Ground-state bootstrap of a chain of quartic oscillators

On the whole of ℝ⁴, with ħ = 1, H = ½(p_x² + p_y² + p_z² + p_w²) + V and
  V = 0.5(x⁴ + y⁴ + z⁴ + w⁴) + (y²z² + z²w²) + 2(x − y)² + x².
Bound the ground energy E₀ on both sides.

Bounds, including derived ones, are rounded outwards (lower ones down, upper ones up). Widths and growth factors come from the printed numbers.

Expanded, V = 0.5x⁴ + 0.5y⁴ + y²z² + 0.5z⁴ + z²w² + 0.5w⁴ + 3x² − 4xy + 2y². The ground state is invariant under w → −w, z → −z and (x, y) → (−x, −y). The partial derivatives of V are
  V_x = 2x³ + 6x − 4y
  V_y = 2y³ + 2yz² − 4x + 4y
  V_z = 2y²z + 2z³ + 2zw²
  V_w = 2z²w + 2w³
Stationarity, ⟨[H, O]⟩ = 0, gives
  O = xp_x: ⟨p_x²⟩ = 2⟨x⁴⟩ + 6⟨x²⟩ − 4⟨xy⟩
  O = yp_y: ⟨p_y²⟩ = 2⟨y⁴⟩ + 2⟨y²z²⟩ − 4⟨xy⟩ + 4⟨y²⟩
  O = zp_z: ⟨p_z²⟩ = 2⟨y²z²⟩ + 2⟨z⁴⟩ + 2⟨z²w²⟩
  O = wp_w: ⟨p_w²⟩ = 2⟨z²w²⟩ + 2⟨w⁴⟩
  O = xp_y − yp_x: −2⟨x³y⟩ + 2⟨xy³⟩ + 2⟨xyz²⟩ − 4⟨x²⟩ − 2⟨xy⟩ + 4⟨y²⟩ = 0
So E₀ = ⟨ε⟩, with ε = 1.5x⁴ + 1.5y⁴ + 3y²z² + 1.5z⁴ + 3z²w² + 1.5w⁴ + 6x² − 8xy + 4y².

Every state has ⟨O†O⟩ ≥ 0, and the ground state also has ⟨O†[H, O]⟩ ≥ 0, as O cannot lower its energy. For O = ∂_x + W, with a polynomial W, these are ⟨P⟩ ≥ 0 and ⟨N⟩ ≥ 0, where
  P = xV_x + W² − W_x, N = ½V_xx − 2WV_x + 0.5|∇W|², and likewise in the other variables.

From below:
  O = ∂_x + 2.4x − 0.9y: P₁ = 2x⁴ + 11.76x² − 8.32xy + 0.81y² − 2.4
  O = ∂_y − 0.9x + 2.1y: P₂ = 2y⁴ + 2y²z² + 0.81x² − 7.78xy + 8.41y² − 2.1
  O = ∂_z + 1.3z: P₃ = 2y²z² + 2z⁴ + 2z²w² + 1.69z² − 1.3
  O = ∂_w + 1.2w: P₄ = 2z²w² + 2w⁴ + 1.44w² − 1.2
  ε − 0.5P₁ − 0.5P₂ − 0.5P₃ − 0.5P₄ = 0.5x⁴ + 0.5y⁴ + y²z² + 0.5z⁴ + z²w² + 0.5w⁴ − 0.285x² + 0.05xy − 0.61y² − 0.845z² − 0.72w² + 3.5
This equals 2.98 + 0.42y²z² + 0.35z²w² + vᵀGv, where the positive pivots of G's Gaussian elimination show that it is a sum of squares:
  v = (w², z², y², xy, x², 1), G = [0.5, 0.325, 0, 0, 0, −0.36; 0.325, 0.5, 0.29, 0, 0, −0.4225; 0, 0.29, 0.5, 0, −0.03, −0.305; 0, 0, 0, 0.06, 0, 0.025; 0, 0, −0.03, 0, 0.5, −0.1425; −0.36, −0.4225, −0.305, 0.025, −0.1425, 0.52], pivots ≈ 0.50, 0.29, 0.21, 0.060, 0.50, 0.012
Hence E₀ ≥ 2.98.

From above:
  O = ∂_x + 2.9x: N₅ = −11.6x⁴ − 31.8x² + 23.2xy + 7.205
  O = ∂_y + 2.8y: N₆ = −11.2y⁴ − 11.2y²z² + 22.4xy − 19.4y² + z² + 5.92
  O = ∂_z + 2.2z: N₇ = −8.8y²z² − 8.8z⁴ − 8.8z²w² + y² + 3z² + w² + 2.42
  O = ∂_w + 2.1w: N₈ = −8.4z²w² − 8.4w⁴ + z² + 3w² + 2.205
  −ε − 0.18N₅ − 0.18N₆ − 0.22N₇ − 0.25N₈ = 0.588x⁴ + 0.516y⁴ + 0.952y²z² + 0.436z⁴ + 1.036z²w² + 0.6w⁴ − 0.276x² − 0.208xy − 0.728y² − 1.09z² − 0.97w² − 3.44615
This equals −4.25 + 0.34y²z² + 0.28z²w² + vᵀGv:
  v = (w², z², y², xy, x², 1), G = [0.6, 0.378, 0, 0, 0, −0.485; 0.378, 0.436, 0.306, 0, 0, −0.545; 0, 0.306, 0.516, 0, −0.1, −0.364; 0, 0, 0, 0.2, 0, −0.104; 0, 0, −0.1, 0, 0.588, −0.138; −0.485, −0.545, −0.364, −0.104, −0.138, 0.80385], pivots ≈ 0.60, 0.20, 0.043, 0.20, 0.35, 0.024
Hence E₀ ≤ 4.25.

Give weight 1 to x, y, z and w and weight 2 to each momentum. Both conditions, for all O up to a total weight, and stationarity, for products of two such O, form a semidefinite program in the moments. Its least and greatest ⟨H⟩ bound E₀, and its duals are checked exactly. The width between the bounds is relative to the zero-point energy, E₀ − min V ≈ 3.46.

constraints | free moments | lower | upper | width | seconds
⟨V⟩ with position moments only | 19 | 0 | none | — | 0.07
weight 2, without ⟨O†[H, O]⟩ ≥ 0 | 18 | 3.06 | none | — | 0.06
weight 2 (19 operators) | 18 | 3.06 | 4.05 | 0.29 | 0.09
weight 3 (55 operators) | 56 | 3.4572 | 3.495 | 0.011 | 0.4
weight 4 (140 operators) | 138 | 3.459588 | 3.45993 | 9.9×10⁻⁵ | 4
weight 5 (316 operators) | 322 | 3.45959909 | 3.45959948 | 1.1×10⁻⁷ | 100

Trial states give E₀ ≤ 3.61 (Hartree product) and E₀ ≤ 3.45959919 (15 oscillator states a variable). The bootstrap's upper bound passes the first at weight 3.

With constraints left out at weight 3, each bound's distance from the opposite end of the best interval, [3.45959909, 3.45959919], grows by the factor in brackets:

restriction | lower | upper
momenta appear in no product | 3.4516 (×3.3) | 3.90 (×12)
no O above weight 2 mixes variables | 3.384 (×32) | 3.614 (×4.4)
no O above weight 2 mixes three variables | 3.4572 (×1.0) | 3.495 (×1.0)
no O of weight 3 acts on x | 3.406 (×22) | 3.556 (×2.7)
no O of weight 3 acts on w | 3.33 (×54) | 3.70 (×6.8)

The same constraints bound other means. The further columns are uncertified.

mean of | certified at weight 3 | a loose optimum at weight 2, without ⟨O†[H, O]⟩ ≥ 0 | Hartree product state
x² | [0.2182, 0.2208] | 0.2514 | 0.19
y² | [0.2422, 0.2472] | 0.29 | 0.21
z² | [0.293, 0.308] | 0.38 | 0.30
w² | [0.316, 0.333] | 0.42 | 0.33
xy | [0.0766, 0.0799] | 0.11 | 0 within 10⁻⁴
z²w² | [0.085, 0.101] | 0 within 10⁻⁴ | 0.099
y²w² | [0.076, 0.091] | 0.21 | 0.067
x⁴ | [0.1390, 0.1442] | 0.06321 | 0.10
p_x² | [1.2853, 1.2894] | 1.19 | 1.33

The loose optimum has ⟨x⁴⟩/⟨x²⟩² = 1.00, as if |x| took a single value, while the true ratio is in [2.85, 3.03]. The covariance of x and y is in [0.0766, 0.0799], so they are correlated. The variance of x is at least 0.218, so the dipole sum rule makes its polarizability at least 4 × 0.218² ≥ 0.190.